The Neumann gap of a polyomino of 15 squares

· · · · A B C
· · D E F · ·
· G H I J · ·
· · K L · · ·
M N O · · · ·

With ∂ψ/∂n = 0 on the boundary of these 15 unit squares, the continuum −∇² has λ₁ = 0. Bound λ₂. Does the Payne–Weinberger bound for convex regions survive?

Bounds are rounded outwards (lower ones down, upper ones up). Widths come from the printed bounds.

Let m be the mean of ψ on a square. Over adjacent pairs, Σ(m − m′)² ≤ ∫|∇ψ|², and the variance within the squares is at most ∫|∇ψ|²/π². Adding the variances between and within them gives 1/λ₂ ≤ 1/a + 1/π², where a is the gap of the squares' graph Laplacian.

Dropping DH, FJ and KL leaves a tree. Join every pair of squares by its path. By Cauchy–Schwarz, 15/a is at most the largest total length of the paths through one link.

link | smaller side | sizes | each side's summed distances to it | total length
EI | ABCDEF | 6, 9 | 11, 19 | 6×9 + 9×11 + 6×19 = 267
HI | GHKMNO | 6, 9 | 11, 19 | 6×9 + 9×11 + 6×19 = 267
EF | ABCF | 4, 11 | 6, 29 | 4×11 + 11×6 + 4×29 = 226
HK | KMNO | 4, 11 | 6, 29 | 4×11 + 11×6 + 4×29 = 226
AF | ABC | 3, 12 | 3, 40 | 3×12 + 12×3 + 3×40 = 192
KO | MNO | 3, 12 | 3, 40 | 3×12 + 12×3 + 3×40 = 192
AB | BC | 2, 13 | 1, 52 | 2×13 + 13×1 + 2×52 = 143
NO | MN | 2, 13 | 1, 52 | 2×13 + 13×1 + 2×52 = 143
BC | C | 1, 14 | 0, 65 | 14 + 65 = 79
MN | M | 1, 14 | 0, 65 | 14 + 65 = 79
DE | D | 1, 14 | 0, 38 | 14 + 38 = 52
GH | G | 1, 14 | 0, 38 | 14 + 38 = 52
IJ | J | 1, 14 | 0, 35 | 14 + 35 = 49
IL | L | 1, 14 | 0, 35 | 14 + 35 = 49

So a ≥ 5/89 and λ₂ ≥ 0.0558. The full Laplacian has the diagonal (2, 2, 1, 2, 3, 3, 1, 4, 4, 2, 3, 2, 1, 2, 2). With 0.125 taken off it, the pivots are 1.88, 1.34, 0.130, 1.88, 2.34, 0.484, 0.875, 1.97, 2.03, −2.73, 2.50, 1.46, 0.875, 0.732, 0.011. Only J's is negative, so a > 0.125 and λ₂ ≥ 0.123. From above, try a bilinear ψ with these corner values:

  ·   ·   ·   ·  15  17  22  24
  ·   ·   0   2   9  14  22  24
  ·  −4  −2   1   4   6   ·   ·
  ·  −4  −5  −4   0   4   ·   ·
−23 −21 −14  −9  −5   ·   ·   ·
−23 −21 −16 −14   ·   ·   ·   ·

Summed from A to O, ∫|∇ψ|² = (204 + 276 + 24 + 52 + 220 + 336 + 24 + 124 + 196 + 112 + 364 + 246 + 24 + 226 + 156)/6 = 1292/3, ∫ψ² = (6906 + 12792 + 19056 + 28 + 682 + 2616 + 516 + 286 + 100 + 496 + 2482 + 852 + 17436 + 11776 + 6396)/36 = 20605/9 and ∫ψ = −1/4. Without its mean, ψ gives λ₂ ≤ 0.189. On triangles of diameter h, Crouzeix–Raviart elements with Liu's correction, and conforming linear ones, give these lower and upper bounds:

h | edges | lower | upper | width/upper | time
1 | 103 | 0.145 | 0.189 | 23% | 8 ms
1/2 | 386 | 0.155 | 0.173 | 10% | 10 ms
1/4 | 1492 | 0.1598 | 0.1667 | 4.1% | 30 ms
1/8 | 5864 | 0.1617 | 0.1645 | 1.7% | 0.2 s (also bounding λ₃ to λ₆)

The farthest corners are 7 apart across and 5 in height. For a convex region, Payne and Weinberger would give λ₂ ≥ π²/74 = 0.133. Here it happens to hold, since λ₂ ≥ 0.1617.